Ground-state conditions that use the Hamiltonian: one N=O bond and two lone pairs of thionitrous acid with its S–N bond stretched to 2.15 Å

Thionitrous acid (HNOS, SMILES SN=O), with its S–N bond stretched from 1.68 to 2.15 Å. It lies in the xy plane. Bond lengths in Å: N–O 1.20. We keep 8 electrons in 6 localized RHF/cc-pVDZ orbitals, and freeze the other 24. Filled in the mean field: 1 = σ(N–O), 2 = sp(N), 3 = πz(N–O), 4 = p(O). Empty: 5 = πz*(N–O), 6 = σ*(N–O).

H = Σ h_pq E_pq + ½ Σ (pq|rs)(E_pq E_rs − δ_qr E_ps), where E_pq = a_p†a_q + b_p†b_q, and a and b annihilate up and down electrons. Our bounds are for this finite model, defined by these rounded integrals, with h_pq = h_qp, (pq|rs) = (qp|rs) = (rs|pq) and all others zero. Repulsion integrals under 5 were replaced by their mean field. All energies are in millihartree.
h11 = −5796, h22 = −4174, h33 = −4468, h44 = −4412, h55 = −4124, h66 = −4190, h12 = −163, h14 = 92, h16 = 157, h24 = 83, h26 = −241, h35 = 125, h46 = 11
(11|11) = 942, (11|22) = 505, (11|33) = 655, (11|44) = 656, (11|55) = 618, (11|66) = 814, (22|22) = 803, (22|33) = 446, (22|44) = 345, (22|55) = 564, (22|66) = 549, (33|33) = 596, (33|44) = 575, (33|55) = 565, (33|66) = 616, (44|44) = 729, (44|55) = 509, (44|66) = 615, (55|55) = 605, (55|66) = 617, (66|66) = 775
(12|12) = 13, (13|13) = 71, (14|14) = 61, (15|15) = 26, (16|16) = 199, (23|23) = 33, (25|25) = 77, (26|26) = 47, (34|34) = 25, (35|35) = 181, (36|36) = 33, (45|45) = 15, (46|46) = 34, (56|56) = 41
(11|14) = −10, (11|16) = −39, (11|24) = −12, (11|26) = 70, (11|35) = −29, (22|14) = −19, (22|16) = 124, (22|26) = −57, (22|35) = 162, (22|46) = −13, (33|14) = −7, (33|16) = −52, (33|26) = 44, (33|35) = −63, (44|12) = −12, (44|14) = −8, (44|16) = −144, (44|26) = 57, (44|35) = −147, (44|46) = 8, (55|12) = 7, (55|14) = −7, (55|16) = 21, (55|26) = 20, (55|35) = 27, (66|14) = −12, (66|16) = −20, (66|24) = −6, (66|26) = 44, (66|35) = −14
(12|14) = −7, (12|16) = 27, (12|26) = 14, (12|35) = 20, (13|23) = 18, (13|25) = 32, (13|36) = −7, (13|56) = 47, (14|26) = −6, (14|46) = −31, (15|23) = 15, (15|25) = 17, (15|36) = 29, (15|56) = 6, (16|26) = −23, (16|35) = 146, (16|46) = −7, (23|25) = 49, (23|36) = 14, (23|56) = 14, (24|26) = −7, (24|46) = 6, (25|36) = 13, (25|56) = 24, (26|35) = −26, (34|45) = −16, (35|46) = −7

We want to raise a lower bound on the energy E of the lowest singlet by using that it is an eigenstate, and not just any state. The variational 2-RDM (two-electron reduced density matrix) lower bound, or bootstrap, is a semidefinite program. Its unknowns are the one- and two-body moments (expectation values), and it minimizes ⟨H⟩ under conditions that the true state meets. The moments that it finds, the minimizer, need not be those of any state. They can be taken real, and averaged over spin rotations and the changes of orbitals' signs that leave H unchanged. They obey the sum rules ⟨N⟩ = 8, ⟨E_pq N⟩ = 8⟨E_pq⟩ and ⟨S²⟩ = 0, with ⟨b_p†a_q S₊⟩ = 0 since S₊ = Σ a_p†b_p annihilates a singlet. The usual conditions are ⟨O†O⟩ ≥ 0 for every O that removes two electrons (the P condition), adds two (Q) or moves one (G), and each splits into a singlet and a triplet block by the spin of O. We first tried the removal, attachment and spin-flip conditions below on top of P, Q and G, with thresholds just under the exact ones, but together they closed under 1% of the gap. So, to give them more to do, we start with P alone. At each step we try further conditions, going on to larger ones, up to a limit, if none gains much. We shortlist them by their results, and from that list keep the cheapest that gains at least half as much as the best.

For orbital 1, say, α1 = a1†a1, β1 = b1†b1, α1′ = 1 − α1, n1 = E11, m1 = 2 − n1, S1 is its spin, and z1, s1 and d1 project on zero, single and double occupation. A configuration lists the number of electrons in each orbital. The upper bound comes from a trial state, here the lowest singlet eigenvector, at −22393.306. Its main configurations, with their weights rounded down, are 222200 94.0%, 220220 3.5%, 121211 1.0%, 022202 0.34%, 202220 0.31%, 221210 0.21%. Numbers are computed in floating point unless they are called proved. Proved bounds are rounded outwards. Unproved energies and gains can be off by 1 in their last digit, as we round them so that they add up. Working uses the printed numbers, an expectation value given without working uses the unrounded moments, and a 0 may be a small number rounded.

If O takes the state into sectors whose energies are all at least E + Δ, then ⟨O†[H, O]⟩ ≥ Δ⟨O†O⟩. With O a combination of single annihilators (removal) or creators (attachment), this is a matrix condition on the two-body moments, as in the extended Koopmans theorem. For spin flips, O is a combination of the a_p†b_q, and we add the same inequality for O†, which cancels the three-body terms.

We need proved thresholds Δ. The trial state proves E ≤ −22393.305, and P, Q and G prove these bounds on the neighbouring sectors, all rounded outwards.
Removing an electron gives a doublet, at least −21853.675. So removal energies are at least −21853.675 − (−22393.305) ≥ 539.
Adding an electron gives a doublet, at least −22256.607. So attachment energies are at least −22256.607 − (−22393.305) ≥ 136.
Flipping a spin gives a triplet, at least −22229.038. So spin-flip energies are at least −22229.038 − (−22393.305) ≥ 164.

Step 1. P alone gives −27771.142, which leaves a gap of 5377.836. We show a few of the moments, rounded, in units of 10⁻³. We mostly pick ones that differ a lot from the trial state's, or that a test below depends on.
moment | meaning | trial state | minimizer
m4 | holes in p(O) | 1 | 1994
z2 | sp(N) empty | 4 | −2863
m1m2 | holes in σ(N–O) times holes in sp(N) | 1 | 12389
m3m4 | holes in πz(N–O) times holes in p(O) | 0 | 3909
S1·S2 | spin correlation of σ(N–O) and sp(N) | 0 | −2390
E61 | an electron from σ(N–O) to σ*(N–O) | −15 | −1476
E62 | an electron from sp(N) to σ*(N–O) | 28 | −165
Against the trial state, the minimizer changes the terms of H that move no electrons by −2256.97. Among the others, it saves most on moving an electron from σ(N–O) to σ*(N–O) (−2910.70).

The largest Δ at which each condition holds in the trial state is 606 for removal, 142 for attachment and 176 for spin flips, and in the minimizer 1261, −178 and −4. That leaves out the eigenvectors of the right-hand side's matrix with eigenvalues under 0.0001.

At each step we search separately for broken removal, attachment and spin-flip inequalities, and reserve up to two numbered tests for them in this step, and up to one in each later step, even if other kinds of test promise more. To find the other numbered tests, we scan thousands of simple inequalities at the minimizer, and pick a few that it breaks, favouring short ones with a large estimated gain.

(1) This tests the energy of adding an electron to p(O), with O = a4†. We write out the commutator's largest terms, with the moments as plain numbers, and add the others last.
⟨O†[H, O]⟩ = ⟨−281.25 m3m4 − 312.75 m1m4 − 729 z4 − 172.5 m2m4 − 308.5 m4 − 144 E61m4 + 299 m4n6 + …⟩ = −281.25(3.9093) − 312.75(−2.5839) − 729(0.9941) − 172.5(−3.8919) − 308.5(1.9939) − 144(−2.9623) + 299(1.3369) + (−40.39) ≈ −173.93
⟨O†O⟩ = ⟨½ m4⟩ = 0.997
With Δ = 136, ⟨O†[H, O]⟩ − Δ⟨O†O⟩ = −173.93 − 136(0.997) ≈ −309.52, which is impossible. The trial state gives 0.58.

(2) This tests the energy of flipping a spin in sp(N), with O = a2†b2.
⟨[O†, [H, O]]⟩ = ⟨(56/3) E61m2 + (104/3) S1·S2 + 70 E62m1 − 32 E31E52 − (112/3) E62E21 + (376/3) S2·S6 − 57 E62m2 + …⟩ = (56/3)(7.2858) + (104/3)(−2.3905) + 70(1.1249) − 32(−2.0933) − (112/3)(1.5893) + (376/3)(−0.4404) − 57(−0.6859) + (−7.08) ≈ 116.35
⟨O†O + OO†⟩ = ⟨m2 − 2 z2⟩ = 3.7775
With Δ = 164, ⟨[O†, [H, O]]⟩ − Δ⟨O†O + OO†⟩ = 116.35 − 164(3.7775) = −503.16, which is impossible. The trial state gives 3.51.

(3) This tests a diagonal element of Q on sp(N), with u = a2†b2†.
⟨u†u⟩ = ⟨α2′β2′⟩ = −2863, which is impossible. The trial state gives 3.7.

We can ask that a few orbitals have a positive reduced density matrix, with only the electron numbers and spins that the other orbitals can complete. Its higher moments are new unknowns, shared with any other condition on those orbitals.
A condition's cost is its number of Lagrange multipliers: one for an equation or inequality, and r(r + 1)/2 for each spin block with r rows, which makes 2034 for P, Q and G. Its least eigenvalue is that of its matrix at the current minimizer, in the moments' units, with a row for each distinct product of operators. Its gain is the rise in the bound when we add it and solve again. A density matrix has a row for each allowed state. Higher moments are chosen to make the least eigenvalue as large as possible, even where kept conditions share them.
To search for good orbitals for a type of condition, we estimate the gains of many choices, solve with up to three of the most promising, and list the best. Other candidates may just take the orbitals of a numbered test. In all we solve with 17 conditions, and list 12. From a long list like this one we also drop some at random, but never the best of all.
condition | cost | least eigenvalue | gain
(2) alone | 1 | – | 422.720
(3) alone | 1 | – | 1472.344
(1) alone | 1 | – | 242.045
(3) for every choice of orbitals | 6 | – | 1472.344
density matrix of {1,2} | 15 | −2483 | 2109.819
attachment energies ≥ 136 | 21 | – | 425.268
removal energies ≥ 539 | 21 | – | 0.000
triplet Q | 120 | −998 | 3409.120
singlet Q | 231 | −2957 | 3961.560
triplet G | 666 | −5936 | 4423.356
spin-flip energies ≥ 164 | 666 | – | 1307.009
singlet G | 666 | −11872 | 5337.122
We keep triplet Q, and the gap falls to 1968.716.

Step 2.
moment | meaning | trial state | minimizer
m4 | holes in p(O) | 1 | 1523
z2 | sp(N) empty | 4 | −902
S1·S2 | spin correlation of σ(N–O) and sp(N) | 0 | −1898
E61 | an electron from σ(N–O) to σ*(N–O) | −15 | −483
E53² | a pair from πz(N–O) to πz*(N–O) | −370 | −2683
With K = n5 + n6 electrons excited, ⟨K(K − 1)⟩/⟨K⟩ would be 1 for double excitations alone. It is 1.02 in the trial state and 1.41 in the minimizer, whose excitations come in larger bunches.

(4) This tests the energy of flipping a spin in sp(N), πz(N–O) and πz*(N–O), with O = a2†b2 + a3†b5 + a5†b3.
⟨[O†, [H, O]]⟩ = ⟨708 − 314 n5 + 71 E53² + 122 m4 − 61 m4n5 − 180 E53m3 + 266 E61 + …⟩ = 708 − 314(1.5082) + 71(−2.6826) + 122(1.5233) − 61(2.4332) − 180(−0.8003) + 266(−0.4833) + 330.55 ≈ 427.42
⟨O†O + OO†⟩ = ⟨2 + m2 − m3 − n5 − 2 z2 + m3n5 + (4/3) S3·S5 + (4/3) E53m2 − (8/3) E52E23 − 2 E53²⟩ = 9.8103
With Δ = 164, ⟨[O†, [H, O]]⟩ − Δ⟨O†O + OO†⟩ = 427.42 − 164(9.8103) ≈ −1181.47, which is impossible. The trial state gives 199.93. Mixing in 1181.47/1381.4 ≈ 86% of the trial state would repair it, so alone it can close at most that much of the gap.

(5) X = 2 m2 + n6 takes integer values, so X² ≥ X.
⟨X⟩ = ⟨2 m2 + n6⟩ = 2(24) + 276 = 324
⟨X²⟩ = ⟨4 m2 + n6 + 8 z2 + 2 d6 + 4 m2n6⟩ = 4(24) + 276 + 8(−902) + 2(2) + 4(−265) = −7900
⟨½X(X − 1)⟩ = ½(−7900) − ½(324) = −4112, which is impossible. The trial state gives 40.

Erdahl's T2 condition is ⟨O†O + OO†⟩ ≥ 0 for any sum O of products of a creator followed by two annihilators. The three-body terms cancel. Three sets in braces give the orbitals for each of O's three factors. Doublet or quartet limits O to that spin. The stability condition is ⟨[O†, [H, O]]⟩ ≥ 0 for every combination O of the E_pq, which keeps N and S and so can't lower the energy.
We solve with 15 conditions, and list 11.
condition | cost | least eigenvalue | gain
(4) alone | 1 | – | 152.169
density matrix of {2,6} | 15 | −227 | 390.541
attachment energies ≥ 136 | 21 | – | 3.074
removal energies ≥ 539 | 21 | – | 0.000
density matrix of {1,2,5} | 91 | −209 | 758.435
quartet T2 on {2,5}†{4,5}{1,3,5,6} | 105 | −1623 | 684.321
singlet Q | 231 | −993 | 1802.922
stability condition | 666 | – | 0.000
singlet G | 666 | −2608 | 1938.041
spin-flip energies ≥ 164 | 666 | – | 1129.858
triplet G | 666 | −1706 | 1563.082
The last addition has cut the gain of attachment energies ≥ 136 from 425.268 to 3.074. We keep singlet Q, and the gap falls to 165.794.

Step 3.
moment | meaning | trial state | minimizer
n6 | electrons in σ*(N–O) | 23 | 140
m3n6 | holes in πz(N–O) times electrons in σ*(N–O) | 16 | 273
S1·S6 | spin correlation of σ(N–O) and σ*(N–O) | −6 | 0
E53² | a pair from πz(N–O) to πz*(N–O) | −370 | −501
E61E53 | electrons from σ(N–O) to σ*(N–O) and from πz(N–O) to πz*(N–O) | −184 | −875
⟨K(K − 1)⟩/⟨K⟩ is 2.83, against 1.02 in the trial state.

(6) This tests the amplitude for moving two electrons from σ(N–O) and πz(N–O) to πz*(N–O) and σ*(N–O) with the G operators u = b1†b6, v = a5†a3 and w = b5†b3.
⟨u†u⟩ = ⟨β1′β6⟩ = 52
⟨v†v⟩ = ⟨α3α5′⟩ = ⟨1 − α3′ − α5 + α3′α5⟩ = 1000 − 71 − 76 + 71 = 924
⟨w†w⟩ = ⟨β3β5′⟩ = ⟨1 − β3′ − β5 + β3′β5⟩ = 1000 − 71 − 76 + 71 = 924
⟨u†v⟩ = ⟨a5†b6†b1a3⟩ = −219
⟨u†w⟩ = ⟨−b5†b6†b3b1⟩ = −219
⟨v†w⟩ = ⟨a3†b5†b3a5⟩ = 6
For O = 6u + v + w, ⟨O†O⟩ = 36(52) + 924 + 924 + 12(−219) + 12(−219) + 2(6) = −1524, which is impossible. The trial state gives 1125. So alone it can close at most 1524/2649 ≈ 58% of the gap.

(7) This tests the amplitude for moving two electrons from σ(N–O) and πz(N–O) to πz*(N–O) and σ*(N–O) with the T2 operators u = b1†a1b6, v = a3†a1a5, w = b5†a1b3 and x = β5a6, writing (u,v) for ⟨u†v + vu†⟩.
(u,u) = ⟨α1β1′β6 + α1′β1β6′⟩ = ⟨α1′ − α1′β1′ − α1′β6 + β1′β6⟩ = 52 − 41 − 52 + 52 = 11
(v,v) = ⟨α1α3′α5 + α1′α3α5′⟩ = ⟨α1′ − α1′α3′ − α1′α5 + α3′α5⟩ = 52 − 52 − 52 + 71 = 19
(w,w) = ⟨α1β3β5′ + α1′β3′β5⟩ = ⟨1 − α1′ − β3′ − β5 + α1′β3′ + α1′β5 + β3′β5⟩ = 1000 − 52 − 71 − 76 + 52 + 52 + 71 = 976
(x,x) = ⟨β5α6 + β5α6′⟩ = ⟨β5⟩ = 76
(u,v) = ⟨a3†b6†b1a5⟩ = 1
(u,w) = ⟨−b5†b6†b3b1⟩ = −219
(u,x) = 0
(v,w) = ⟨a5†b5†b3a3⟩ = −250
(v,x) = 0
(w,x) = ⟨−a6†b5†b3a1⟩ = 219
For O = 3u + 3v + w − x, (O,O) = 9(11) + 9(19) + 976 + 76 + 18(1) + 6(−219) − 6(0) + 6(−250) − 6(0) − 2(219) = −1912, which is impossible. The trial state gives 248.

We solve with 13 conditions, and list 9.
condition | cost | least eigenvalue | gain
(6) alone | 1 | – | 30.248
(7) with any coefficients | 10 | −115 | 73.609
removal energies ≥ 539 | 21 | – | 0.000
attachment energies ≥ 136 | 21 | – | 0.000
density matrix of {1,3,6} | 91 | −6.2 | 35.774
quartet T2 on {1,3,5}†{3,5}{1,2,6} | 171 | −162 | 119.131
spin-flip energies ≥ 164 | 666 | – | 0.000
singlet G | 666 | −368 | 159.764
triplet G | 666 | −10 | 3.384
We keep quartet T2 on {1,3,5}†{3,5}{1,2,6}, and the gap falls to 46.663.

Step 4.
moment | meaning | trial state | minimizer
d6 | σ*(N–O) doubly occupied | 5 | 31
m4 | holes in p(O) | 1 | 147
n5 | electrons in πz*(N–O) | 95 | 294
S4·S5 | spin correlation of p(O) and πz*(N–O) | 0 | −83
E61E53 | electrons from σ(N–O) to σ*(N–O) and from πz(N–O) to πz*(N–O) | −184 | −405
Against the trial state, the minimizer changes the terms of H that move no electrons by +108.87. Among the others, it saves most on moving two electrons from σ(N–O) and πz(N–O) to πz*(N–O) and σ*(N–O) (−54.86), then an electron from σ(N–O) to σ*(N–O) (−34.00), then an electron from πz(N–O) to πz*(N–O) (−25.87).
⟨K(K − 1)⟩/⟨K⟩ is 1.20, against 1.02 in the trial state.

(8) This tests the energy of flipping a spin in p(O), with O = a4†b4.
⟨[O†, [H, O]]⟩ = ⟨−(124/3) E61m4 + 40 S4·S5 + (248/3) E64E41 + (128/3) E54E43 − 66 E42 + (200/3) S3·S4 − (64/3) E53m4 + …⟩ = −(124/3)(−0.0944) + 40(−0.083) + (248/3)(−0.0378) + (128/3)(0.0605) − 66(−0.0369) + (200/3)(−0.0254) − (64/3)(−0.0611) + 0.79 ≈ 2.87
⟨O†O + OO†⟩ = ⟨m4 − 2 z4⟩ = 0.1435
With Δ = 164, ⟨[O†, [H, O]]⟩ − Δ⟨O†O + OO†⟩ = 2.87 − 164(0.1435) ≈ −20.66, which is impossible. The trial state gives 0.16.

(9) The spin of p(O) can couple to σ*(N–O) only while that holds one electron, and S4·S6 is −¾ in a singlet and ¼ in a triplet. So S4·S6 ≤ ¼ s6.
⟨¼ s6 − S4·S6⟩ = ¼(−3) − 13 = −13.75, which is impossible. The trial state gives 3.2. So alone it can close at most 13.75/16.95 ≈ 81% of the gap.

We solve with 14 conditions, and list 10.
condition | cost | least eigenvalue | gain
(8) alone | 1 | – | 8.154
(9) alone | 1 | – | 1.293
attachment energies ≥ 136 | 21 | – | 0.000
removal energies ≥ 539 | 21 | – | 0.000
(9) for every choice of orbitals | 30 | – | 1.293
quartet T2 on {1,2,6}†{3,6}{5,6} | 45 | −24 | 5.009
density matrix of {1,4,6} | 91 | −4.1 | 7.044
singlet G | 666 | −118 | 42.750
spin-flip energies ≥ 164 | 666 | – | 9.842
triplet G | 666 | −27 | 7.635
The last addition has raised the gain of spin-flip energies ≥ 164 from 0.000 to 9.842. We keep singlet G, and the gap falls to 3.913.

Step 5. The unit is now 10⁻⁴.
moment | meaning | trial state | minimizer
m4 | holes in p(O) | 13 | 42
z1 | σ(N–O) empty | 38 | 47
m2n6 | holes in sp(N) times electrons in σ*(N–O) | 50 | 134
S4·S5 | spin correlation of p(O) and πz*(N–O) | 0 | −24
E61² | a pair from σ(N–O) to σ*(N–O) | −1207 | −1353

(10) This tests the energy of flipping a spin in σ(N–O) and p(O), with O = a1†b4 + a4†b1 + 15 a4†b4.
⟨[O†, [H, O]]⟩ = ⟨−11841 E42 + (27142/3) S4·S5 + (110218/3) S1·S4 − 608 E53E64 + (60752/3) S4·S6 + 6300 E41 − 5036 E53m4 + …⟩ = −11841(−0.0027) + (27142/3)(−0.0024) + (110218/3)(0.0005) − 608(0.0229) + (60752/3)(0.0006) + 6300(0.0017) − 5036(−0.0017) + 15.01 ≈ 61.14
⟨O†O + OO†⟩ = ⟨m1 + 226 m4 − 450 z4 − m1m4 + (4/3) S1·S4 − 30 E41 + 60 m4E41 − 2 E41²⟩ = 0.459
With Δ = 164, ⟨[O†, [H, O]]⟩ − Δ⟨O†O + OO†⟩ = 61.14 − 164(0.459) ≈ −14.14, which is impossible. The trial state gives 15.39. So alone it can close at most 14.14/29.53 ≈ 48% of the gap.

(11) The spin of σ(N–O) can't pair fully with πz(N–O) and σ*(N–O) at once. They have spin j ≤ 1, and its product with a spin ½ is at least −(j + 1)/2. So S1·(S3 + S6) ≥ −s1.
⟨s1 + S1·S3 + S1·S6⟩ = 102 + (−54) + (−72) = −24, which is impossible. The trial state gives 6.6.

T1 is like T2, but for products of three annihilators. Braces limit O to some orbitals.
We solve with 19 conditions, and list 12.
condition | cost | least eigenvalue | gain
(10) alone | 1 | – | 0.003
removal energies ≥ 539 | 21 | – | 0.000
attachment energies ≥ 136 | 21 | – | 0.000
quartet T2 on {1,3,6} | 45 | −14 | 0.461
(11) for every choice of orbitals | 60 | – | 0.332
density matrix of {1,2,6} | 91 | −2.8 | 0.830
T1 on {1,2,5,6} | 220 | −17 | 0.430
density matrices of {1,2,5}, {1,2,6} and {1,3,6} | 273 | −2.9 | 1.464
quartet T2 on {1,2,3,6} | 300 | −22 | 1.156
density matrix of {1,2,3,6} | 507 | −1.7 | 1.912
triplet G | 666 | −18 | 0.673
spin-flip energies ≥ 164 | 666 | – | 0.012
We keep the density matrices of {1,2,5}, {1,2,6} and {1,3,6}, and the gap falls to 2.449.

How much does the threshold matter? The least spin-flip energy, from the sectors' lowest eigenvalues, is 172.4. We impose the spin-flip condition with several thresholds, valid or not.
Δ | bound at the start | with our other additions
−36 | −27771.142 | −22395.755
164 | −26464.133 | −22395.755
181 | −26414.064 | −22395.674
206 | −26354.899 | −22380.102
276 | −26237.843 | over 100 above the trial state
From Δ = 206 on, a result lies above the trial state's −22393.306. So a threshold that is only guessed can give a false bound.

T2′ extends T2 by letting each of its two squares add its own single annihilators, on any of the same orbitals, to O.
Our five additions cost 1461. Leaving out each addition in turn would lose 0.685, 12.433, 1.052, 36.885 and 1.464. For comparison, P, Q and G leave 3.692 alone, or 0.114 with all of T2′.

For the conditions that we kept, the Lagrange multipliers write H as a constant plus terms with nonnegative expectation values (a sum-of-squares certificate, too long to print). Rounding them and the trial state, checking in exact arithmetic and rounding the result outwards proves −22395.755 ≤ E ≤ −22393.305.
Evaluating the certificate in the trial state shows where the remaining gap is, rounded so as to add up: 0.128 in P, 0.266 in triplet Q, 0.430 in singlet Q, 0.182 in quartet T2 on {1,3,5}†{3,5}{1,2,6}, 1.027 in singlet G and 0.416 in the density matrices of {1,2,5}, {1,2,6} and {1,3,6}.